Ising network of seven spins with a mode that reaches two spins

With Pauli matrices X, Y, Z, and no cut-off on the quanta, whose energy is the unit,
H = h + a†a + gV(a + a†), g = 1,
h = 0.5(X₁ + X₂ + X₃ + X₄ + X₅ + X₆ + X₇) + 0.25(Z₁Z₂ + Z₂Z₃ + Z₂Z₅ + Z₃Z₄ + Z₃Z₆ + Z₄Z₅ + Z₄Z₇ + Z₅Z₆),
V = Z₅ + Z₇.
Enclose the lowest energy E.

Bounds are rounded outwards (lower ones down, upper ones up). Gaps come from the printed numbers.

h has the lowest level −3.790. With |A|² = A†A, dropping |a + gV|² leaves h − V² ≥ −7.226, where
V² = 2 + 2Z₅Z₇.
The bound ignores the commutators
C = [h, V] = −i(Y₅ + Y₇),
D = [V, C] = −2(X₅ + X₇),
C†C = 2 + 2Y₅Y₇.

Eigenstates have ⟨[H, Va]⟩ = ⟨(C − V)a − gV²⟩ = 0. Adding cg times this and its adjoint turns the square into |a + g(1 − c)V − gcC|², and leaves h − g²[(1 + c²)V² − c(1 − c)D + c²C†C]. Its lowest level, a lower bound on E for any c, is at least −7.205 at c = 0.02, −7.197 at 0.03, −7.186 at 0.05, −7.187 at 0.1 and −7.239 at 0.15 (near the best of eleven values tried, 60 ms in all). For c = 0.05 the operator is
h − 1.0025V² + 0.0475D − 0.0025C†C = −2.01 + 0.5(X₁ + X₂ + X₃ + X₄ + X₆) + 0.405(X₅ + X₇) + 0.25(Z₁Z₂ + Z₂Z₃ + Z₂Z₅ + Z₃Z₄ + Z₃Z₆ + Z₄Z₅ + Z₄Z₇ + Z₅Z₆) − 0.005Y₅Y₇ − 2.005Z₅Z₇.

The adiabatic bound works with the coordinate q = (a + a†)/2 instead. The zero-point energy of an oscillator of frequency κ gives a†a ≥ (1 − κ²)q² − (1 − κ)/2, and what is left can be minimized at each q. The lowest level of h + 2qV is concave in q, so it lies above its chords, and its slope is at most 4 in size. At q = 0, ±0.4, …, ±2.4 it is at least −3.791, −4.89, −6.401, −7.963, −9.543, −11.13, −12.721. With κ = 0.05 the worst piece is −3.195 − 3.9675q + 0.9975q² − 0.475, at q ≈ 1.989, so E ≥ −7.616. A finer and wider grid gives −7.615 at κ = 0.05, and a coherent state at q = 2 gives E ≤ −7.129.

Ritz gives −4.867 with 1 quantum, −5.647 with 2, −6.529 with 4, −7.074 with 8 and −7.1326138 with 16. From below, E ≥ x if every 128×128 pivot Fₙ = h + n − x − (n + 1)g²VFₙ₊₁⁻¹V is positive, where a completed square shows Fₙ ≥ n/2 for large n. With that and Ritz at 35 quanta, E is in [−7.1326238, −7.1326237] (0.4 s). Relative to the shift from h's level (≈ 3.34) the gaps are 2.8% (square), 1.6% (commutator) and 14% (adiabatic).

uncertified means | h | V² | D | C†C
lowest level at c = 0 | −3.36 | 3.86 | 1.25 | 1.13
at c = 0.05 | −3.31 | 3.91 | 1.00 | 1.18
Ritz state, with ⟨a†a⟩ ≈ 3.9 | −3.19 | 3.97 | 0.49 | 2.00

As g varies, with the lower bounds on the left:
g | square | commutator (c) | adiabatic (κ) | E | coherent state
0.25 | −3.942 | −3.918 (0.2) | −4.024 (0.65) | [−3.886, −3.885] | −3.790
0.5 | −4.486 | −4.423 (0.2) | −4.695 (0.25) | [−4.328, −4.327] | −4.262
0.75 | −5.570 | −5.509 (0.1) | −5.891 (0.1) | [−5.430, −5.429] | −5.417
1 | −7.226 | −7.186 (0.05) | −7.615 (0.05) | [−7.133, −7.132] | −7.129
1.5 | −12.145 | −12.122 (0.03) | −12.596 (0.05) | [−12.100, −12.099] | −12.098
2 | −19.114 | −19.100 (0.02) | −19.587 (0) | [−19.088, −19.087] | −19.086